Ground-state bootstrap of three planar rotors with chiral coupling

The angles φⱼ have period 2π, and nⱼ = −i ∂/∂φⱼ has no cut-off. H = n₁² + n₂² + n₃² + V, with
  V = −cos φ₁ − cos φ₂ − cos φ₃ + 6 sin(φ₁ − φ₃) + 6 sin(φ₁ − φ₂) + 6 sin(φ₂ − φ₃).
Bound the ground energy E₀ on both sides.

Bounds, including derived ones, are rounded outwards (lower ones down, upper ones up). Gaps and growth factors come from the printed numbers.

The ground state is invariant under (φ₁, φ₂, φ₃) → (−φ₃, −φ₂, −φ₁). For an angle θ, write i[H, θ] = 2κm with [θ, m] = i, and V′ = i[m, V]. The stationarity of m sin tθ is the recursion 2κt⟨m cos tθ m⟩ = ⟨V′ sin tθ⟩ − ½κt³⟨cos tθ⟩. For instance, at t = 1:
  θ = φ₁: κ = 1, m = n₁, V′ = sin φ₁ + 6 cos(φ₁ − φ₃) + 6 cos(φ₁ − φ₂)
    ⟨m cos θ m⟩ = 0.25 − 0.25⟨cos φ₁⟩ + 1.5⟨sin φ₂⟩ + 1.5⟨sin φ₃⟩ − 0.25⟨cos 2φ₁⟩ + 1.5⟨sin(2φ₁ − φ₃)⟩ + 1.5⟨sin(2φ₁ − φ₂)⟩
  θ = φ₁ − φ₃: κ = 2, m = 0.5n₁ − 0.5n₃, V′ = 0.5 sin φ₁ − 0.5 sin φ₃ + 6 cos(φ₁ − φ₃) + 3 cos(φ₁ − φ₂) + 3 cos(φ₂ − φ₃)
    ⟨m cos θ m⟩ = (⟨cos φ₁⟩ + ⟨cos φ₃⟩ − 4⟨cos(φ₁ − φ₃)⟩ + 6⟨sin(φ₁ − φ₂)⟩ + 6⟨sin(φ₂ − φ₃)⟩ − ⟨cos(2φ₁ − φ₃)⟩ − ⟨cos(φ₁ − 2φ₃)⟩ + 12⟨sin(2φ₁ − 2φ₃)⟩ + 6⟨sin(2φ₁ − φ₂ − φ₃)⟩ + 6⟨sin(φ₁ + φ₂ − 2φ₃)⟩)/16
  θ = φ₁ − φ₂: κ = 2, m = 0.5n₁ − 0.5n₂, V′ = 0.5 sin φ₁ − 0.5 sin φ₂ + 3 cos(φ₁ − φ₃) + 6 cos(φ₁ − φ₂) − 3 cos(φ₂ − φ₃)
    ⟨m cos θ m⟩ = (⟨cos φ₁⟩ + ⟨cos φ₂⟩ − 6⟨sin(φ₁ − φ₃)⟩ − 4⟨cos(φ₁ − φ₂)⟩ − 6⟨sin(φ₂ − φ₃)⟩ − ⟨cos(2φ₁ − φ₂)⟩ − ⟨cos(φ₁ − 2φ₂)⟩ + 6⟨sin(2φ₁ − φ₂ − φ₃)⟩ + 12⟨sin(2φ₁ − 2φ₂)⟩ − 6⟨sin(φ₁ − 2φ₂ + φ₃)⟩)/16

For a real periodic F, H is the local energy ε = (H exp F)/exp F plus a positive form in the operators ∂ⱼ − ∂ⱼF. Take
  F = 0.2 cos φ₁ + 0.2 cos φ₂ + 0.2 cos φ₃ − 0.8 sin(φ₁ − φ₃) − 0.9 sin(φ₁ − φ₂) − 0.9 sin(φ₂ − φ₃)
  ∂₁F = −0.2 sin φ₁ − 0.8 cos(φ₁ − φ₃) − 0.9 cos(φ₁ − φ₂)
  ∂₂F = −0.2 sin φ₂ + 0.9 cos(φ₁ − φ₂) − 0.9 cos(φ₂ − φ₃)
  ∂₃F = −0.2 sin φ₃ + 0.8 cos(φ₁ − φ₃) + 0.9 cos(φ₂ − φ₃)
  ε = −2.32 − 0.8 cos φ₁ + 0.34 sin φ₁ − 0.8 cos φ₂ − 0.8 cos φ₃ − 0.34 sin φ₃ + 0.02 cos 2φ₁ + 0.81 cos(φ₁ − φ₃) + 4.4 sin(φ₁ − φ₃) − 0.72 cos(φ₁ − φ₂) + 4.2 sin(φ₁ − φ₂) + 0.02 cos 2φ₂ − 0.72 cos(φ₂ − φ₃) + 4.2 sin(φ₂ − φ₃) + 0.02 cos 2φ₃ − 0.16 sin(2φ₁ − φ₃) − 0.18 sin(2φ₁ − φ₂) − 0.16 sin(φ₁ − 2φ₃) − 0.18 sin(φ₁ − 2φ₂) − 0.18 sin(2φ₂ − φ₃) − 0.18 sin(φ₂ − 2φ₃) − 0.64 cos(2φ₁ − 2φ₃) − 0.72 cos(2φ₁ − φ₂ − φ₃) − 0.81 cos(2φ₁ − 2φ₂) − 0.72 cos(φ₁ + φ₂ − 2φ₃) + 0.81 cos(φ₁ − 2φ₂ + φ₃) − 0.81 cos(2φ₂ − 2φ₃)
A sum of squares proves ε ≥ −12.8, so E₀ ≥ −12.8.

At level L, an operator O combines products of up to L of V's exponentials, and of up to L − 1 with one nⱼ. Every state has ⟨O†O⟩ ≥ 0, and the ground state is stationary and has ⟨O†[H, O]⟩ ≥ 0 too. The least and greatest ⟨H⟩ that they allow bound E₀, by exactly checked semidefinite duals. The gap is from the lower bound to the best trial energy, relative to the zero-point energy, E₀ − min V ≈ 5.98.

L | operators | lower, from ⟨O†O⟩ alone | lower | upper | gap | seconds
1 | 16 | −12.06 | −12.01 | none | 0.060 | 0.1
2 | 94 | −11.664 | −11.6537 | −10.77 | 4.0×10⁻⁴ | 33

Trial states give E₀ ≤ −10.95 (a product state) and E₀ ≤ −11.6513 (all |nⱼ| ≤ 9). With constraints left out at level 2:

restriction | lower | distance from the best trial energy grows by
only multiples of one term's angle | −11.6564 | ×2.1
no new operator uses φ₁ − φ₃ | −11.6558 | ×1.9
no new operator uses φ₂ | −11.6548 | ×1.5

The constraints bound other means too. The last two columns are uncertified.

mean of | certified at level 2, with ⟨H⟩ ≤ the trial energy | an optimum of ⟨O†O⟩ ≥ 0 at level 1 | product state
sin(φ₁ − φ₂) | [−0.69090, −0.69033] | −0.69 | −0.66
sin(φ₁ − φ₃) | [−0.75390, −0.75313] | −0.75 | −0.72
cos φ₁ | [0.4343, 0.4360] | 0.43 | 0.49
cos φ₂ | [0.7999, 0.8032] | 0.80 | 0.89

O = −0.9 cos φ₁ − 0.5 sin φ₁ − sin φ₂ + 0.9 cos φ₃ − 0.5 sin φ₃ has zero mean, ⟨O[H, O]⟩ ≤ 2.197 and ⟨O²⟩ ≥ 1.923, so E₁ − E₀ ≤ 1.143 (diagonalization gives 1.043). The harmonic approximation min V + ½Σω, with min V ≈ −17.635 and ω ≈ 1.18, 5.65, 5.75, gives −11.345, which is provably too high.